Hydrogen in a slit ball with a Robin wall: local-energy bounds

In atomic units, H = −½∇² − 1/r acts in the 3D continuum region r < 1.5, 0 < φ < 2π, with ∂ψ/∂r = 0.25ψ at r = 1.5 and ψ = 0 on the flat part of the boundary. The wave function is regular at r = 0. Bound E, the lowest level with the angular factor (sin θ)^(1/2) sin(φ/2), from both sides. Levels are counted within that sector.

Bounds are rounded outwards (lower ones down, upper ones up). Gaps come from the printed numbers.

The angular factor is an eigenfunction of the angular Laplacian with eigenvalue −3/4. Put r = 1.5x and write the radial function as r^(1/2) f(x). On 0 < x < 1,
  Hf = [−2x f″ − 6f′ − 6f]/(9x).
The boundary condition is f′(1) = −(1/8)f(1). If f > 0 inside, E lies between the extremes of the local energy e = Hf/f (Barta). For e to stay finite, f needs f′(0) = −f(0) (the cusp).

For f = a₀ + a₁x + a₂x² that means a₀ + a₁ = 0 and a₀ + 9a₁ + 17a₂ = 0, so f = 17 − 17x + 8x². Then e = (−26 − 48x)/(153 − 153x + 72x²), which is least at x = 1 and greatest at x = 0, so −37/36 ≤ E ≤ −26/153.

Degree 4 allows:
  f = 29 − 29x + 24x² − 11x³ + 3x⁴,
  f′ = −29 + 48x − 33x² + 12x³,
  f″ = 48 − 66x + 36x²,
  9x·Hf = −210x + 186x² − 78x³ − 18x⁴,
  e = (−70 + 62x − 26x² − 6x³)/(87 − 87x + 72x² − 33x³ + 9x⁴).
Expand both polynomials in x^j(1 − x)^(4 − j):
j | numerator | denominator | ratio
0 | −70 | 87 | −0.8046
1 | −218 | 261 | −0.8352
2 | −260 | 333 | −0.7808
3 | −152 | 198 | −0.7677
4 | −40 | 48 | −0.8333
The denominators are positive, so f has no other zero and e is a weighted mean of the ratios. Rows 1 and 3, rounded outwards, prove −0.8353 ≤ E ≤ −0.7676. Subdivision sharpens that to −0.8334 ≤ E ≤ −0.7924, with e least at x = 1.

Degree 7 does better:
  f = 1981 − 1981x + 1641x² − 807x³ + 347x⁴ − 108x⁵ + 26x⁶ − 3x⁷,
  f′ = −1981 + 3282x − 2421x² + 1388x³ − 540x⁴ + 156x⁵ − 21x⁶,
  f″ = 3282 − 4842x + 4164x² − 2160x³ + 780x⁴ − 126x⁵,
  9x·Hf = −14370x + 14364x² − 11814x³ + 5478x⁴ − 1848x⁵ + 222x⁶ + 18x⁷,
  e = (−4790 + 4788x − 3938x² + 1826x³ − 616x⁴ + 74x⁵ + 6x⁶)/(5943 − 5943x + 4923x² − 2421x³ + 1041x⁴ − 324x⁵ + 78x⁶ − 9x⁷).
Expand both polynomials in x^j(1 − x)^(7 − j):
j | numerator | denominator | ratio
0 | −4790 | 5943 | −0.805990
1 | −28742 | 35658 | −0.806046
2 | −75800 | 94068 | −0.805800
3 | −113694 | 141054 | −0.806032
4 | −104582 | 129732 | −0.806139
5 | −58968 | 73161 | −0.806003
6 | −18882 | 23427 | −0.805993
7 | −2650 | 3288 | −0.805961
Rows 4 and 2 prove −0.806139 ≤ E ≤ −0.805800. Subdivision sharpens that to −0.806031 ≤ E ≤ −0.805961, with e least near x = 0.64.

The next level in the sector is Δ ≈ 5.09 higher. Polynomials fitted to flatten e about a numerical solution's energy, checked exactly, give:
degree | lower | upper | gap/Δ | seconds
4 | −0.817 | −0.795 | 0.0043 | 0.006
6 | −0.80607 | −0.80592 | 2.9e-5 | 0.01
8 | −0.80599725 | −0.80599665 | 1.2e-7 | 0.01

At E ≈ −0.8060 the eigenfunction's series begins 1 − x + 0.828x² − 0.407x³ + 0.176x⁴ − 0.0573x⁵, and f/1981 begins 1 − x + 0.828x² − 0.407x³ + 0.175x⁴ − 0.0545x⁵. The printed f of degree 7 has ⟨r⟩ ≈ 1.164, against 1.164 for the eigenfunction (both uncertified). Its bounds are 1.4e-5 Δ apart, while its mean energy agrees with E to 1e-8 Δ.

The sector's lowest level of H + g/r is concave in g, with slope ⟨1/r⟩. Local-energy bounds put it above −0.71259 at g = 0.1, above −0.89993 at g = −0.1 and below −0.80599 at g = 0. The two chords give 0.9340 ≤ ⟨1/r⟩ ≤ 0.9394.